Bounds on the spread of a 9σ hole in cyanogen chloride

Cyanogen chloride, ClCN, is linear, in the order Cl–C–N along z. It has Cl–C = 1.64 Å and C–N = 1.16 Å. Ĥ is the Coulomb Hamiltonian of 10 electrons (20 more are frozen) in 9 orbitals: 2π⁴ 9σ² 3π⁴ of Hartree–Fock (RHF) in cc-pVDZ, and the 4 virtual combinations closest to the STO-3G space. Its rounded integrals define a finite-basis problem, not the continuum one. Energies are in eV, with totals counted from E(RHF) = −551.789 Eh. The Fock levels are 2π −16.22 (61% on Cl), 9σ −15.93 (88% on N), 3π −12.65 (42% on N), 10σ 7.39 (49% on C), 4π 7.85 (51% on C) and 11σ 31.33 (52% on C). Percentages are uncertified weights of orbitals on atoms and, below, of vectors in excitations i → a of the RHF determinant (only the largest are listed).

ψ is the lowest of 1386 ¹A₁ states (in C₂v). An electron is suddenly removed from 9σ. Bound the probability F(t) that the ion is left less than t above ψ, from k Lanczos steps on the normalized hole state. Their diagonal and off-diagonal elements a_k and b_k are fixed by its first 2k energy moments (ψ comes from an untimed, verified diagonalization). Bounds are rounded outwards. Widths are taken from the printed bounds; other table entries, intermediate steps and diagnostics use unrounded values.

The 9σ spin orbital has occupation 0.9921, and its hole spreads over 2212 ²A₁ states with mean a₁ = 16.301, against Koopmans' 15.93. The variance, b₁² = 5.654², is 66% 9σ 3π → 4π, 11% 9σ² → 10σ and 7.6% 9σ² → 11σ. By Cantelli, F(8) ≤ 5.654²/(5.654² + 8.301²) < 0.318 and F(32) ≥ 15.699²/(5.654² + 15.699²) ≈ 0.885.

With a₂ = 38.010 and b₂ = 12.536, the orthonormal polynomials at t = 20 are p₁ = 3.699/5.654 = 0.6542 and p₂ = (−18.010×0.6542 − 5.654)/12.536 = −1.3909. So a line at 20 can hold at most 1/(1 + 0.6542² + 1.3909²) ≈ 0.298. It does so when the Lanczos matrix is extended to 3×3 with the diagonal element 20 − 12.536×0.6542/(−1.3909) ≈ 25.9, which gives the rounded weights 0.6778 at 13.6, 0.2974 at 20 and 0.0248 at 46.6. By the Chebyshev–Markov–Stieltjes inequalities, its weight below t, without and with that line, encloses the true one: F(20) is in [0.677, 0.976]. No gap is needed.

The chain goes on with (a, b) = (55.1, 20.0), (69.6, 26.4), …, and 32 steps take 140 ms. The table bounds F(t), and its last row the most that any cell of a fine partition of the energy axis can hold:
t | k = 1 | k = 2 | k = 4 | k = 8 | k = 16 | k = 32
8 | [0, 0.318] | [0, 0.080] | [0, 0.005] | [0, 0.001] | [0, 0.001] | [0, 0.001]
12 | [0, 0.634] | [0, 0.352] | [0, 0.056] | [0, 0.001] | [0, 0.001] | [0, 0.001]
14 | [0, 0.859] | [0, 0.786] | [0, 0.541] | [0, 0.027] | [0, 0.001] | [0, 0.001]
16 | [0, 0.998] | [0.081, 0.967] | [0.602, 0.922] | [0.886, 0.897] | [0.894, 0.895] | [0.894, 0.895]
18 | [0.082, 1] | [0.460, 0.973] | [0.820, 0.926] | [0.892, 0.898] | [0.894, 0.895] | [0.894, 0.895]
20 | [0.299, 1] | [0.677, 0.976] | [0.863, 0.931] | [0.893, 0.900] | [0.894, 0.895] | [0.894, 0.895]
24 | [0.649, 1] | [0.833, 0.982] | [0.888, 0.948] | [0.894, 0.927] | [0.894, 0.920] | [0.895, 0.918]
32 | [0.885, 1] | [0.911, 0.996] | [0.915, 0.994] | [0.938, 0.984] | [0.945, 0.967] | [0.948, 0.958]
any one line | ≤ 1 | ≤ 0.96 | ≤ 0.92 | ≤ 0.90 | ≤ 0.90 | ≤ 0.90

Diagonalization (uncertified) finds the main lines 0.89 at 14.55 (86% 9σ hole), 0.020 at 23.95 (86% 9σ 3π → 4π), 0.020 at 27.01 (66% 2π 9σ → 4π) and 0.023 at 33.53 (25% 9σ 3π² → 4π²). By k = 32, at least 10% of the 9σ hole is provably outside its strongest line.

For each hole, the same bounds on F at a window's two ends bound the weight in it:
hole | occupation | a₁ | b₁ | k | heaviest Ritz line | window | weight in it
2π | 0.991 | 16.38 | 3.26 | 32 | 0.917 at 15.69 | 14 to 18 | [0.916, 0.918]
9σ | 0.992 | 16.30 | 5.65 | 32 | 0.895 at 14.55 | 13 to 17 | [0.894, 0.895]
3π | 0.978 | 13.32 | 3.39 | 32 | 0.951 at 12.68 | 11 to 15 | [0.950, 0.952]